Proving the ground-state spin of a seven-site cluster with 10 bonds as the repulsion varies

The seven sites have one orbital each, and the 10 bonds are 1–2–3–4–5–6, 1–5, 1–6, 2–7, 3–6 and 4–6. The Hamiltonian is H = −Σ tᵢⱼhᵢⱼ + U Σ nᵢ↑nᵢ↓, where hᵢⱼ = Σσ (c†ᵢσ cⱼσ + h.c.) hops along a bond. The hopping tᵢⱼ is −0.5 on 2–7, and −1 on the other bonds.

E(S) is the finite model's lowest energy with five electrons and total spin S. Which spin is lowest at each point of 6 ≤ U ≤ 16?

Lower bounds are rounded down, intervals where the spin is proved are rounded inwards, and those that contain a crossing outwards. Percentages come from the printed intervals.

The one-electron levels are −2.032, −1.618, −0.898, −0.097, 0.618, 0.907 and 3.120, so five free electrons leave an open shell, with one in the orbital at −0.898. Values on a grid prove nothing in between, but each E is a minimum of functions linear in U, and so is concave. It therefore lies above the chord through any two lower bounds, between their points, and below the straight line ⟨H(U)⟩ of any one trial state, whose slope is that state's number of doubly occupied sites. The lower bounds below come from verified Cholesky factorizations (the numbers of multiplets are 490 for S = 1/2 and 224 for S = 3/2; 0.2 s in all), and the lines from the lowest state at each point, rounded upwards.

U | E(1/2) ≥ | line above E(1/2) | E(3/2) ≥ | line above E(3/2) | other spins ≥
6 | −5.4028 | −6.3269 + 0.1541U | −5.2241 | −5.7994 + 0.0959U | −4.0266
10 | −5.0016 | −5.6515 + 0.0651U | −4.9647 | −5.3995 + 0.0435U | −4.0266
12 | −4.8913 | −5.4523 + 0.0468U | −4.8903 | −5.2722 + 0.0319U | −4.0266
13 | −4.8479 | −5.3722 + 0.0404U | −4.8606 | −5.22 + 0.0277U | −4.0266
16 | −4.7775 | −5.0722 + 0.0185U | −4.7918 | −5.0963 + 0.0191U | −4.0266

The lines above E(1/2) from U = 6 and 10 meet at U ≈ 7.5888, at a height of −5.1575. The nearest rival chord, under E(3/2), is at −5.1211 there and clears both ends too, so S = 1/2 on that whole interval. Between U = 13 and 12, the chord under E(1/2) minus the line −5.22 + 0.0277U above E(3/2) goes from 0.0120 to −0.0037, which gives S = 3/2 from 13 down to 12.236. The points were chosen one at a time, each near the middle of a long stretch that was still open. Using every interval's chords and the lines from its two ends, they decide this much:

point added | proved | share of the range left open
6 and 16 | S = 1/2 on (6, 7.6); S = 3/2 on (15.7, 16) | 81%
12 | S = 1/2 on (6, 7.8) and (11.96, 12.01); S = 3/2 on (14.59, 16) | 67%
10 | S = 1/2 on (6, 12.01); S = 3/2 on (14.59, 16) | 26%
13 | S = 1/2 on (6, 12.02); S = 3/2 on (12.17, 16) | 1.5%

The doublet and the quartet cross somewhere in 12.02 ≤ U ≤ 12.17. At U = 12 their lines' slopes are 0.0468 and 0.0319, so raising U favours the quartet.